Width of the first band of the optical superlattice −8 cos 4x + 6 cos 6x + 12 cos 10x

An atom on the infinite line has H = −d²/dx² + V with V = −8 cos 4x + 6 cos 6x + 12 cos 10x, of period π, in recoil units. Bound the width of band 1, counting the lowest as 1.

Bounds are rounded outwards (lower ones down, upper ones up). Percentages, and bounds on the width for this V, come from the printed numbers.

V is even, so by Floquet theory gap n lies between the levels aₙ and bₙ that grow out of cos nx and sin nx. Band 1 runs from a₀ to min(a₁, b₁), and bounding all three as below shows that these are a₀ and b₁. Adding the amplitudes gives V ≥ v = −26.

a₀ is the lowest level among 1, cos 2x, cos 4x, …, where
V × 1 = −8 cos 4x + 6 cos 6x + 12 cos 10x
V cos 2x = −4 cos 2x + 3 cos 4x − 4 cos 6x + 9 cos 8x + 6 cos 12x
V cos 4x = −4 + 3 cos 2x + 6 cos 6x − 4 cos 8x + 3 cos 10x + 6 cos 14x
V cos 6x = 3 − 4 cos 2x + 6 cos 4x − 4 cos 10x + 3 cos 12x + 6 cos 16x
V cos 8x = 9 cos 2x − 4 cos 4x − 4 cos 12x + 3 cos 14x + 6 cos 18x
Twice the mean of f(H − E)g, for f and g up to cos 8x, is the matrix

  [−2E, 0, −8, 6, 0]
  [0, −E, 3, −4, 9]
  [−8, 3, 16 − E, 6, −4]
  [6, −4, 6, 36 − E, 0]
  [0, 9, −4, 0, 64 − E]

At E = −4.2 its pivots in Gaussian elimination (exact in sign) are 8.40, 4.20, 10.4, 11.8 and −6.98. As one is negative, min–max gives a₀ < −4.2. On the omitted waves H − E ≥ q² + v − E, where q ≥ 10 is the wave number. So the Schur complement is at least the matrix minus Σ uuᵀ/(q² + v − E), with u each wave's column of couplings. For the lower bound take E = −5.3:

omitted | u | denominator
cos 10x | (12, 0, 3, −4, 0) | 100 − 26 + 5.3 = 79.3
cos 12x | (0, 6, 0, 3, −4) | 144 − 26 + 5.3 = 123.3
cos 14x | (0, 0, 6, 0, 3) | 196 − 26 + 5.3 = 175.3
cos 16x | (0, 0, 0, 6, 0) | 256 − 26 + 5.3 = 235.3
cos 18x | (0, 0, 0, 0, 6) | 324 − 26 + 5.3 = 303.3

The entries that change are
(1, 1): 10.6 − 144/79.3 ≈ 8.78411
(1, 3): −8 − 36/79.3 ≈ −8.45397
(1, 4): 6 + 48/79.3 ≈ 6.60530
(2, 2): 5.3 − 36/123.3 ≈ 5.00803
(2, 4): −4 − 18/123.3 ≈ −4.14599
(2, 5): 9 + 24/123.3 ≈ 9.19465
(3, 3): 21.3 − 9/79.3 − 36/175.3 ≈ 20.98114
(3, 4): 6 + 12/79.3 ≈ 6.15132
(3, 5): −4 − 18/175.3 ≈ −4.10268
(4, 4): 41.3 − 16/79.3 − 9/123.3 − 36/235.3 ≈ 40.87225
(4, 5): 0 + 12/123.3 ≈ 0.09732
(5, 5): 69.3 − 16/123.3 − 9/175.3 − 36/303.3 ≈ 69.00020

The pivots become 8.78, 5.01, 11.0, 12.1 and 8.26. As none is negative, a₀ ≥ −5.3.

b₁ is the lowest level among sin x, sin 3x, sin 5x, …, where
V sin x = 4 sin 3x − 7 sin 5x + 3 sin 7x − 6 sin 9x + 6 sin 11x
V sin 3x = 4 sin x − 3 sin 3x − 10 sin 7x + 3 sin 9x + 6 sin 13x
V sin 5x = −7 sin x − 6 sin 5x − 4 sin 9x + 3 sin 11x + 6 sin 15x
V sin 7x = 3 sin x − 10 sin 3x − 4 sin 11x + 3 sin 13x + 6 sin 17x
V sin 9x = −6 sin x + 3 sin 3x − 4 sin 5x − 4 sin 13x + 3 sin 15x + 6 sin 19x
Up to sin 9x the matrix is

  [1 − E, 4, −7, 3, −6]
  [4, 6 − E, 0, −10, 3]
  [−7, 0, 19 − E, 0, −4]
  [3, −10, 0, 49 − E, 0]
  [−6, 3, −4, 0, 81 − E]

At E = −4.5 its pivots are 5.50, 7.59, 11.2, 19.5 and −8.29. As one is negative, b₁ < −4.5. For the lower bound take E = −5.1:

omitted | u | denominator
sin 11x | (6, 0, 3, −4, 0) | 121 − 26 + 5.1 = 100.1
sin 13x | (0, 6, 0, 3, −4) | 169 − 26 + 5.1 = 148.1
sin 15x | (0, 0, 6, 0, 3) | 225 − 26 + 5.1 = 204.1
sin 17x | (0, 0, 0, 6, 0) | 289 − 26 + 5.1 = 268.1
sin 19x | (0, 0, 0, 0, 6) | 361 − 26 + 5.1 = 340.1

The entries that change are
(1, 1): 6.1 − 36/100.1 ≈ 5.7404
(1, 3): −7 − 18/100.1 ≈ −7.1798
(1, 4): 3 + 24/100.1 ≈ 3.2398
(2, 2): 11.1 − 36/148.1 ≈ 10.8569
(2, 4): −10 − 18/148.1 ≈ −10.1215
(2, 5): 3 + 24/148.1 ≈ 3.1621
(3, 3): 24.1 − 9/100.1 − 36/204.1 ≈ 23.8337
(3, 4): 0 + 12/100.1 ≈ 0.1199
(3, 5): −4 − 18/204.1 ≈ −4.0882
(4, 4): 54.1 − 16/100.1 − 9/148.1 − 36/268.1 ≈ 53.7451
(4, 5): 0 + 12/148.1 ≈ 0.0810
(5, 5): 86.1 − 16/148.1 − 9/204.1 − 36/340.1 ≈ 85.8420

The pivots become 5.74, 8.07, 11.8, 21.0 and 4.89. As none is negative, b₁ ≥ −5.1.

So −0.9 ≤ b₁ − a₀ ≤ 0.8, which gives no useful lower bound on the width. With other numbers of waves in each sector:

waves | a₀ | b₁ | uncertainty/width | time
1 | [−23, 1] | [−19, 2] | 1.4×10⁵% | 2 ms
2 | [−14, 1] | [−8.9, −1.2] | 6.9×10⁴% | 2 ms
3 | [−7.4, −2.2] | [−6.1, −3.0] | 2.5×10⁴% | 2 ms
4 | [−5.6, −3.6] | [−5.4, −3.9] | 1.1×10⁴% | 2 ms
5 | [−5.22, −4.26] | [−5.07, −4.55] | 4505% | 2 ms
6 | [−5.04, −4.82] | [−4.99, −4.87] | 1035% | 2 ms
7 | [−5.008, −4.953] | [−4.972, −4.945] | 250% | 2 ms
8 | [−5.003, −4.990] | [−4.9691, −4.9634] | 57% | 2 ms
9 | [−5.0017, −4.9990] | [−4.9688, −4.9672] | 13% | 2 ms
10 | [−5.00155, −5.00074] | [−4.96867, −4.96833] | 3.5% | 2 ms
11 | [−5.00151, −5.00139] | [−4.968647, −4.968600] | 0.51% | 3 ms
12 | [−5.001497, −5.001477] | [−4.9686446, −4.9686371] | 0.084% | 3 ms
13 | [−5.0014959, −5.0014930] | [−4.9686444, −4.9686432] | 0.012% | 3 ms
14 | [−5.00149578, −5.00149537] | [−4.96864431, −4.96864411] | 0.0019% | 3 ms
15 | [−5.00149577, −5.00149568] | [−4.96864430, −4.96864426] | 0.00040% | 3 ms

The width therefore lies in [0.03285138, 0.03285151], about 3.3% of the free value 1 − 0. Against b₁ ≈ −4.9686, the upper bound from five waves, −4.5570, is 0.4116 too high and the lower one, −5.0602, is 0.0916 too low. Using the smallest denominator throughout would leave it 0.1562 too low. Aronszajn's projection of V − v on the same waves leaves it 0.0584 too low.

A band's Wannier function is centred on x = 0 if its two edges have the same parity, and on π/2 otherwise (Kohn, Zak). Certified with up to 24 waves, and rounded outwards:

band | bottom | top | centre
1 | a₀ ≥ −5.002 | b₁ ≤ −4.968 | π/2
2 | a₁ ≥ −1.411 | a₂ ≤ −1.265 | 0
3 | b₂ ≥ 5.271 | b₃ ≤ 5.817 | 0

Changing one amplitude:

amplitude of cos 10x | width of band 1
−12 | [0.149, 0.150]
0 | [0.0794, 0.0795]
6 | [0.0525, 0.0526]
12 | [0.0328, 0.0329]
24 | [0.0112, 0.0113]
36 | [0.00344, 0.00345]